How strongly can electrons and light ions of charge 2 bind?

Electrons of charge −1 and principal masses 1, 1 and 5 neutralize ions of charge 2 and principal masses 1, 1 and 3, in three dimensions, with Coulomb forces, in Hartree units. Both are fermions, whose numbers of flavours (spins and valleys, electrons first) are (2, 1), (2, 2), (2, 4), (6, 8) or (8, 4). We bound e, the least energy per ion over all numbers of particles.

The ratios of lower to upper bounds come from the printed numbers, and are rounded up.

Freeze one species, and let the other, with ν flavours and density ρ, move among them. By the Lieb–Thirring inequality its kinetic energy is at least K∫ρ^(5/3), with K = 0.3(6π²/(1.456ν))^(2/3)/m, where the geometric mean mass m is 1.71 for electrons and 1.443 for ions. Each step is rounded to the safe side.

Baxter's inequality bounds the whole Coulomb energy by −pΣ1/Dᵢ, Dᵢ being a moving particle's distance to the nearest frozen one, and p = 5 for electrons or 8 for ions. Add and subtract μ for each moving particle. Minimizing over ρ, the well (p/r − μ)₊ around each frozen particle costs at most w/√μ, with w = (π²/2)(0.6/K)^(3/2)p³. So e ≥ −2μ − w/√μ for electrons, and −μ − 2w/√μ for ions.

Flavours | (2, 1) | (2, 2) | (2, 4) | (6, 8) | (8, 4)
electrons move: K | 1.307 | 1.307 | 1.307 | 0.6283 | 0.5187
w | 191.9 | 191.9 | 191.9 | 575.7 | 767.5
best μ | 13.2 | 13.2 | 13.2 | 27.5 | 33.3
e ≥ | −79.3 | −79.3 | −79.3 | −165 | −200
ions move: K | 2.458 | 1.548 | 0.9757 | 0.6146 | 0.9757
w | 304.8 | 609.7 | 1219 | 2438 | 1219
best μ | 45.3 | 71.9 | 114 | 181 | 114
e ≥ | −136 | −216 | −343 | −544 | −343

Thomas–Fermi theory keeps the screening. By Teller's theorem its molecules lie above their separate atoms. For an atom of charge z, any screened potential zχ(br)/r with χ(0) = 1 gives E ≥ −1.6π(0.6/K)^(3/2)z^(5/2)I/√b − z²bJ/2, with I = ∫χ^(5/2)dy/√y and J = ∫χ′²dy. The best b turns that into −cz^(7/3)/K.

χ(y) | I, a Beta function | J | c ≤
(1 − y)⁴, cut at 1 | B(1/2, 11) = 0.5405 | 16/7 | 2.309
(1 − y)⁵, cut at 1 | B(1/2, 27/2) = 0.4869 | 25/9 | 2.298
(1 + y)^(−1) | B(1/2, 2) = 1.3333 | 1/3 | 2.219
(1 + y)^(−4) | B(1/2, 19/2) = 0.5827 | 16/9 | 2.232

By the Lieb–Oxford inequality, exchange and correlation gain at most 1.64∫ρ^(4/3). A share x of the kinetic energy caps that at 1.64²/(4xK) for each moving particle (all for unit charge; moving ions have z = 1/2, and 16 times the energy). So e ≥ −a/(1 − x) − s/x, which at best is −(√a + √s)², with the atoms' a = 11.19/K and s = 1.3448/K for electrons, and 14.09/K and 10.7584/K for ions. Finally, split H = (T₁ + θV) + (T₂ + (1 − θ)V) to use both kinetic energies. Bounds −A and −B go with the coupling's square, so e ≥ −θ²A − (1 − θ)²B, or −AB/(A + B) at best.

Flavours | (2, 1) | (2, 2) | (2, 4) | (6, 8) | (8, 4)
electrons move: a | 8.562 | 8.562 | 8.562 | 17.81 | 21.58
s | 1.029 | 1.029 | 1.029 | 2.141 | 2.593
e ≥ | −15.6 | −15.6 | −15.6 | −32.4 | −39.2
ions move: a | 5.733 | 9.103 | 14.45 | 22.93 | 14.45
s | 4.377 | 6.950 | 11.03 | 17.51 | 11.03
e ≥ | −20.2 | −32.0 | −50.8 | −80.6 | −50.8
electrons' θ, by Teller | 0.56 | 0.67 | 0.77 | 0.71 | 0.56
e ≥, both, by Baxter | −50.1 | −58.1 | −64.5 | −127 | −127
e ≥, both, by Teller | −8.81 | −10.5 | −12.0 | −23.2 | −22.2

From above, distant atoms with two electrons in one spherical 1s orbital and the direction-averaged reduced mass 45/68 give e ≤ −1.884. Fermi seas at ion density n give tn^(2/3) − un^(1/3), or −u²/(4t) at best.

Flavours | (2, 1) | (2, 2) | (2, 4) | (6, 8) | (8, 4)
t, kinetic | 8.492 | 7.322 | 6.585 | 3.353 | 3.370
u, exchange | 5.387 | 4.639 | 4.046 | 3.034 | 3.394
e ≤, seas | −0.854 | −0.734 | −0.621 | −0.686 | −0.854
best lower/best upper | 4.68 | 5.58 | 6.37 | 12.4 | 11.8

So the matter is stable, and its binding is known to within a factor that runs from 4.68 to 12.4.